N-representability conditions beyond T1 and T2: 6 electrons in 6 orbitals of [NC···H···CHO]⁺ with H1 1.76 Å from C2 and 1.15 Å from C4

The reacting complex [NC···H···CHO]⁺, with H1 1.76 Å from C2 and 1.15 Å from C4, in a straight line. It lies in the xy plane. Bond lengths in Å: C4–O 1.19. We keep 6 electrons in 6 localized RHF/6-31G* orbitals, and freeze the other 22. Filled in the mean field: 1 = σ(C2–H1–C4), 2 = πz(C4–O), 3 = π(C4–O). Empty: 4 = πz*(C4–O), 5 = σ*(H1–C4–O), 6 = s(H1) − sp(C2) + p(O).

H = Σ h_pq E_pq + ½ Σ (pq|rs)(E_pq E_rs − δ_qr E_ps), where E_pq = a_p†a_q + b_p†b_q, and a and b annihilate up and down electrons. Our bounds are for this finite model, defined by these rounded integrals, with h_pq = h_qp, (pq|rs) = (qp|rs) = (rs|pq) and all others zero. Repulsion integrals under 12 were replaced by their mean field. All energies are in millihartree.
h11 = −2675, h22 = −3157, h33 = −3063, h44 = −2657, h55 = −2276, h66 = −1936, h13 = 274, h15 = 169, h16 = −248, h24 = 198, h35 = 120, h36 = −300, h56 = 304
(11|11) = 533, (11|22) = 291, (11|33) = 302, (11|44) = 355, (11|55) = 501, (11|66) = 442, (22|22) = 621, (22|33) = 546, (22|44) = 533, (22|55) = 429, (22|66) = 257, (33|33) = 585, (33|44) = 462, (33|55) = 421, (33|66) = 302, (44|44) = 561, (44|55) = 488, (44|66) = 272, (55|55) = 599, (55|66) = 363, (66|66) = 525
(13|13) = 35, (14|14) = 14, (15|15) = 107, (16|16) = 115, (23|23) = 25, (24|24) = 156, (34|34) = 14, (35|35) = 78, (36|36) = 88, (45|45) = 24, (56|56) = 50
(11|13) = −13, (11|15) = 40, (11|16) = 65, (11|24) = 63, (11|35) = 65, (11|36) = −52, (11|56) = 71, (22|13) = −54, (22|15) = −64, (22|16) = 49, (22|24) = −107, (22|35) = −63, (22|36) = 119, (22|56) = −59, (33|13) = −39, (33|15) = −47, (33|16) = 28, (33|24) = −109, (33|35) = −88, (33|36) = 121, (33|56) = −61, (44|13) = −65, (44|15) = −85, (44|16) = 67, (44|36) = 71, (44|56) = −35, (55|13) = −62, (55|15) = −33, (55|16) = 109, (55|24) = 53, (55|35) = 54, (55|36) = 24, (55|56) = 27, (66|13) = 43, (66|15) = 52, (66|16) = −59, (66|35) = 12, (66|36) = −81, (66|56) = 52
(13|15) = 37, (13|16) = −45, (13|24) = −14, (13|35) = −13, (13|36) = −28, (13|56) = 12, (14|45) = −15, (15|24) = −23, (15|35) = −16, (15|36) = −21, (15|56) = 52, (16|24) = 17, (16|35) = 17, (16|36) = 43, (16|56) = 20, (23|45) = 14, (24|35) = 89, (24|36) = −62, (24|56) = 31, (35|36) = −54, (35|56) = 28, (36|56) = −39

We want a narrow window on the energy E of the lowest singlet. What should we reach for if even the three-index conditions T1 and T2 aren't enough? The variational 2-RDM (two-electron reduced density matrix) lower bound, or bootstrap, is a semidefinite program. Its unknowns are the one- and two-body moments (expectation values), and it minimizes ⟨H⟩ under conditions that the true state meets. The moments that it finds, the minimizer, need not be those of any state. They can be taken real, and averaged over spin rotations and the changes of orbitals' signs that leave H unchanged. We start with the sum rules ⟨N⟩ = 6, ⟨E_pq N⟩ = 6⟨E_pq⟩ and ⟨S²⟩ = 0, and with ⟨O†O⟩ ≥ 0 for every O that removes two electrons (the P condition), adds two (Q) or moves one (G). Once we have added the three-index conditions, we set a target for the gap. At each step we try several further conditions, and keep the cheapest that meets the target, or else the cheapest that gains at least half as much as the best.

For orbital 1, say, α1 = a1†a1, β1 = b1†b1, α1′ = 1 − α1, n1 = E11, m1 = 2 − n1, S1 is its spin, and z1, s1 and d1 project on zero, single and double occupation. A configuration lists the number of electrons in each orbital. The upper bound comes from a trial state, here the lowest singlet eigenvector, at −11728.310. Its main configurations, with their weights rounded down, are 222000 88.3%, 202200 1.7%, 121002 1.4%, 220002 1.2%, 211110 1.2%, 211101 1.1%. Numbers are computed in floating point unless they are called proved. Proved bounds are rounded outwards. Unproved energies and gains can be off by 1 in their last digit, as we round them so that they add up. Working uses the printed numbers, an expectation value given without working uses the unrounded moments, and a 0 may be a small number rounded.

P, Q and G give −11736.920, which leaves a gap of 8.610. We show a few of the moments, rounded, in units of 10⁻⁴. We mostly pick ones that differ a lot from the trial state's, or that a test below depends on.
moment | meaning | trial state | minimizer
n4 | electrons in πz*(C4–O) | 679 | 811
m1m3 | holes in σ(C2–H1–C4) times holes in π(C4–O) | 218 | 438
m1n4 | holes in σ(C2–H1–C4) times electrons in πz*(C4–O) | 56 | 240
m2n4 | holes in πz(C4–O) times electrons in πz*(C4–O) | 1068 | 1283
n4n6 | electrons in πz*(C4–O) times electrons in orbital 6 | 193 | 352
E51² | a pair from σ(C2–H1–C4) to σ*(H1–C4–O) | −988 | −1385
E42E53 | electrons from πz(C4–O) to πz*(C4–O) and from π(C4–O) to σ*(H1–C4–O) | −2108 | −2401
Against the trial state, the minimizer changes the terms of H that move no electrons by +13.33. Among the others, it saves most on moving two electrons from πz(C4–O) and π(C4–O) to πz*(C4–O) and σ*(H1–C4–O) (−5.23), then a pair from σ(C2–H1–C4) to σ*(H1–C4–O) (−4.25), then a pair from πz(C4–O) to πz*(C4–O) (−3.45).
With K = n4 + n5 + n6 electrons excited, ⟨K(K − 1)⟩/⟨K⟩ would be 1 for double excitations alone. It is 1.06 in the trial state and 1.32 in the minimizer, whose excitations come in larger bunches.

Erdahl's T1 condition is ⟨O†O + OO†⟩ ≥ 0 for any sum O of products of three annihilators. The three-body terms cancel. T2 is like T1, but for products of a creator followed by two annihilators. The negative eigenvalues of the whole T1 matrix, over spin orbitals, add up to −1670 in those units, with most weight on products of the orbitals 156 (13%), 234 (8%), 124 (6%) and 145 (6%). Those of T2 add up to −6815, led by 1†23 (3%), 3†15 (3%), 3†14 (3%) and 6†24 (3%).

To find the numbered tests, we scan thousands of simple inequalities at the minimizer, and pick a few that it breaks, favouring short ones with a large estimated gain.

(1) This tests the spins and occupations of πz(C4–O), πz*(C4–O) and orbital 6 with the T2 operators u = b6†a2b4 and v = b6†b2a4, writing (u,v) for ⟨u†v + vu†⟩.
(u,u) = ⟨α2β4β6′ + α2′β4′β6⟩ = ⟨½ n4 − ¼ m2n4 + ¼ m2n6 − ¼ n4n6 − ⅓ S2·S4 + ⅓ S2·S6 − ⅓ S4·S6⟩ = ½(811) − ¼(1283) + ¼(239) − ¼(352) − ⅓(−226) + ⅓(−12) − ⅓(−9) ≈ 131
(v,v) = ⟨β2α4β6′ + β2′α4′β6⟩ = ⟨½ n4 − ¼ m2n4 + ¼ m2n6 − ¼ n4n6 − ⅓ S2·S4 − ⅓ S2·S6 + ⅓ S4·S6⟩ = ½(811) − ¼(1283) + ¼(239) − ¼(352) − ⅓(−226) − ⅓(−12) + ⅓(−9) ≈ 133
(u,v) = ⟨−a2†b4†b2a4⟩ = ⟨⅔ S2·S4⟩ = ⅔(−226) ≈ −151
For O = u + v, (O,O) = 131 + 133 + 2(−151) = −38, which is impossible. The trial state gives 4.6.

(2) An odd number of electrons in πz(C4–O), πz*(C4–O) and orbital 6 leaves a net spin. With Y = m2 − n4 + n6 − 1 and T = S2 + S4 + S6, Y + 2Tz is odd, so its square is at least 1, and averaging over rotations gives 3Y² + 4T² ≥ 3.
⟨Y²⟩ = ⟨1 − m2 + 3 n4 − n6 + 2 z2 + 2 d4 + 2 d6 − 2 m2n4 + 2 m2n6 − 2 n4n6⟩ = 10000 − 793 + 3(811) − 1253 + 2(235) + 2(252) + 2(417) − 2(1283) + 2(239) − 2(352) = 9403
⟨T²⟩ = ⟨¾ s2 + ¾ s4 + ¾ s6 + 2 S2·S4 + 2 S2·S6 + 2 S4·S6⟩ = ¾(324) + ¾(308) + ¾(420) + 2(−226) + 2(−12) + 2(−9) = 295
⟨3Y² + 4T² − 3⟩ = 3(9403) + 4(295) − 30000 = −611, which is impossible. The trial state gives 55.

T2′ extends T2 by letting each of its two squares add its own single annihilators, on any of the same orbitals, to O.
Adding all of T1, which costs 2695, leaves 3.937. Adding all of T2′ as well, which costs 30201, leaves 0.993.

Step 1. Together they give −11729.303, which leaves a gap of 0.993. We set a target of 0.1.
moment | meaning | trial state | minimizer
m2 | holes in πz(C4–O) | 674 | 708
m2m3 | holes in πz(C4–O) times holes in π(C4–O) | 309 | 379
m3n4 | holes in π(C4–O) times electrons in πz*(C4–O) | 315 | 385
E65 | an electron from σ*(H1–C4–O) to orbital 6 | −552 | −566
E42E53 | electrons from πz(C4–O) to πz*(C4–O) and from π(C4–O) to σ*(H1–C4–O) | −2108 | −2165
Against the trial state, the minimizer changes the terms of H that move no electrons by +4.67. Among the others, it saves most on moving an electron from σ*(H1–C4–O) to orbital 6 (−1.11), then two electrons from πz(C4–O) and π(C4–O) to πz*(C4–O) and σ*(H1–C4–O) (−1.02), then two electrons from πz(C4–O) and π(C4–O) to πz*(C4–O) and orbital 6 (−0.88).

We can ask that a few orbitals have a positive reduced density matrix, with only the electron numbers and spins that the other orbitals can complete. Its higher moments are new unknowns, shared with any other condition on those orbitals. Three-positivity is ⟨O†O⟩ ≥ 0 for every O with terms of degree one and three, with the three-body moments as new unknowns.
A condition's cost is its number of Lagrange multipliers: one for an equation or inequality, and r(r + 1)/2 for each spin block with r rows, which makes 2034 for P, Q and G. Its least eigenvalue is that of its matrix at the current minimizer, in the moments' units, with a row for each distinct product of operators. Its gain is the rise in the bound when we add it and solve again. A density matrix has a row for each allowed state. Higher moments are chosen to make the least eigenvalue as large as possible, even where kept conditions share them.
To search for good orbitals for a type and size of condition, we find its least eigenvalue on up to 20 sets, and try those where it is lowest.
condition | cost | least eigenvalue | gain
density matrix of {1,5,6} | 105 | −0.02 | 0.004
density matrix of {1,2,5,6} | 860 | −0.01 | 0.005
density matrix of {1,3,5,6} | 860 | −0.03 | 0.049
density matrix of {1,4,5,6} | 860 | −0.01 | 0.006
density matrices of all triples | 2100 | −0.02 | 0.004
three-positivity on {1,3,5,6} | 5732 | −0.86 | 0.044
three-positivity on {1,3,4,5,6} | 21330 | −0.90 | 0.055
three-positivity on {2,3,4,5,6} | 21330 | −9.1 | 0.646
We keep three-positivity on {2,3,4,5,6}, and the gap falls to 0.347.

Step 2.
moment | meaning | trial state | minimizer
m1m2 | holes in σ(C2–H1–C4) times holes in πz(C4–O) | 52 | 62
m1n4 | holes in σ(C2–H1–C4) times electrons in πz*(C4–O) | 56 | 67
n4n6 | electrons in πz*(C4–O) times electrons in orbital 6 | 193 | 205
E42E53 | electrons from πz(C4–O) to πz*(C4–O) and from π(C4–O) to σ*(H1–C4–O) | −2108 | −2135
E51E42 | electrons from σ(C2–H1–C4) to σ*(H1–C4–O) and from πz(C4–O) to πz*(C4–O) | 604 | 646

The Brillouin conditions are ⟨[H, E_pq]⟩ = 0, which holds in any eigenstate.
condition | cost | least eigenvalue | gain
Brillouin conditions | 15 | – | 0.000
density matrix of {1,5,6} | 105 | −0.01 | 0.001
density matrix of {1,2,5,6} | 860 | 0 | 0.003
density matrix of {1,3,5,6} | 860 | −0.03 | 0.067
density matrix of {1,4,5,6} | 860 | 0 | 0.003
three-positivity on {1,3,5,6} | 5732 | −1.1 | 0.059
three-positivity on {1,2,3,5,6} | 21330 | −1.1 | 0.075
three-positivity on {1,3,4,5,6} | 21330 | −1.1 | 0.080
The last addition has raised the gain of the density matrix of {1,3,5,6} from 0.049 to 0.067. We keep the density matrix of {1,3,5,6}, and the gap falls to 0.280.

In one more step we solve with 7 conditions, but the one that we would keep narrows the gap by only 8%. We stop without it.

These two additions cost 22190, and fall short of the target. Leaving out each addition in turn would lose 0.664 and 0.067. With our additions but without T2′, the gap would be 0.973.

For the conditions that we kept, the Lagrange multipliers write H as a constant plus terms with nonnegative expectation values (a sum-of-squares certificate, too long to print). Rounding them and the trial state, checking in exact arithmetic and rounding the result outwards proves −11728.591 ≤ E ≤ −11728.310.
Evaluating the certificate in the trial state shows where the remaining gap is, rounded so as to add up: 0.003 in all of T1, 0.163 in all of T2′, 0.106 in three-positivity on {2,3,4,5,6} and 0.008 in the density matrix of {1,3,5,6}. The other conditions have under 0.001 each.